The one-dimensional soft-Coulomb model of He₂⁺

Three electrons on a continuous line repel by w(r) = 1/√(r² + 0.5625), in atomic units. Fixed nuclei of charges 2 and 2 at x = −1 and 1 attract each with v(x) = −2/√((x + 1)² + 0.5625) − 2/√((x − 1)² + 0.5625). E is the lowest doublet, and E′ the lowest quartet. Nuclear repulsion is not included.

Bounds, including those on v, orbital energies and Onsager's cost, are rounded outwards (lower ones down, upper ones up). Gaps and the percentage recovered come from the printed numbers.

Cutting the line at ±11 with Neumann conditions can only lower E, and v ≥ −0.366 outside. With one, two or three electrons out there, their repulsion dropped and the rest bounded as below, the energy is at least −5.506 − 0.366 = −5.872, −3.159 − 2 × 0.366 = −3.891 or −3 × 0.366 = −1.098. So a lower bound for |x| < 11 holds on the whole line, up to −5.872.

At the nuclei, v(1) = −2/√4.5625 − 8/3 = −3.603. Inside the cuts, orbitals 1 to 6 have energies of at least −3.159, −2.536, −1.639, −1.137, −0.812, −0.607. Dropping w gives E ≥ −2 × 3.159 − 2.536 = −8.854.

Onsager: w is positive definite, so the three electrons with countercharges 1.3 and 1.3 at −1 and 1 have energy ≥ 0, self-terms included. In place of their repulsion, v becomes −0.7/√((x + 1)² + 0.5625) − 0.7/√((x − 1)² + 0.5625), at a cost of ½(3 + 1.3² + 1.3²)w(0) + 1.69w(2) ≤ 5.045. The new levels inside the cuts give E ≥ −2 × 1.022 − 0.620 − 5.045 = −7.709, recovering 56% of w's effect (about 2.06).

A preliminary trial state gives E ≤ −6.79. Bazley's inequality w ≥ P[P(w + c)⁻¹P]⁻¹P − c holds for any projection P and shift c > 0. If P keeps the orbital products with energy under the cutoff −6.79 + 3c, all others stay at or above −6.79, and a finite matrix gives the bound. Projected singly, the pairs in the orbitals (1,1,2), even or odd under exchange, would trade means for harmonic means:
pair | number | ⟨w⟩ | 1/⟨1/(w + 0.2)⟩ − 0.2
(1,1) even | 1 | 0.877 | 0.778
(1,2) odd | 1.5 | 0.752 − 0.206 ≈ 0.546 | 0.500
(1,2) even | 0.5 | 0.752 + 0.206 ≈ 0.958 | 0.871
First order is about −8.854 + 0.877 + 1.5 × 0.546 + 0.5 × 0.958 ≈ −6.679. The cutoff −6.19 keeps 22 doublets and gives −6.824. The best trial state's main configurations in the first eight orbitals have these uncertified weights.
orbitals | energy | in that matrix's lowest state | in the best trial state
(1,1,2) | −2 × 3.159 − 2.536 = −8.854 | 0.9326 | 0.9230
(1,2,3) | −3.159 − 2.536 − 1.639 = −7.334 | 0.0416 | 0.0453
(1,1,4) | −2 × 3.159 − 1.137 = −7.455 | 0.0235 | 0.0266
(1,1,6) | −2 × 3.159 − 0.607 = −6.925 | 0.0008 | 0.0010
(2,2,4) | −2 × 2.536 − 1.137 = −6.209 | 0.0007 | 0.0007
(2,3,3) | −2.536 − 2 × 1.639 = −5.814 | left out | 0.0007
(1,2,5) | −3.159 − 2.536 − 0.812 = −6.507 | 0.0005 | 0.0005
all others | – | 0.0003 | 0.0022

Rayleigh–Ritz with walls at ±11 gives upper bounds, and gaps are relative to w's effect, 2.06.
c | cutoff | Neumann states | lower | upper | gap | time
0.2 | −6.19 | 22 | −6.824 | −6.785 | 1.9% | 70 ms
0.5 | −5.29 | 55 | −6.806 | −6.789 | 0.83% | 70 ms
1 | −3.79 | 189 | −6.7972 | −6.7918 | 0.26% | 0.13 s
2 | −0.79 | 1030 | −6.7942 | −6.7930 | 0.058% | 1.2 s
So −6.7942 ≤ E ≤ −6.7930. The trial state has ⟨Σw⟩ ≈ 1.94 and largest natural occupations 1.982, 0.999, 0.016, 0.002, with 1.50 and 1.50 electrons nearest to x = −1 and 1.

The same method encloses the other state.
state | bound without w (inside the cuts) | main orbitals and weight | lower | upper | minus E
lowest quartet | −7.334 | (1,2,3), 89% | −5.83800 | −5.83772 | [0.95500, 0.95648]

Moving the two nuclei gives:
distance | nuclear repulsion | that plus E | E′ − E
1 | 4w(1) = 3.2000 | [−4.4809, −4.4790] | [1.4333, 1.4366]
1.5 | 4w(1.5) = 2.3851 | [−4.8328, −4.8298] | [1.1756, 1.1798]
2 | 4w(2) = 1.87266 | [−4.9216, −4.9203] | [0.95500, 0.95648]
2.5 | 4w(2.5) = 1.5325 | [−4.9168, −4.9148] | [0.7882, 0.7920]
3.5 | 4w(3.5) = 1.1175 | [−4.8561, −4.8520] | [0.6022, 0.6076]
So along this path the total has a local minimum between 1.5 and 2.5.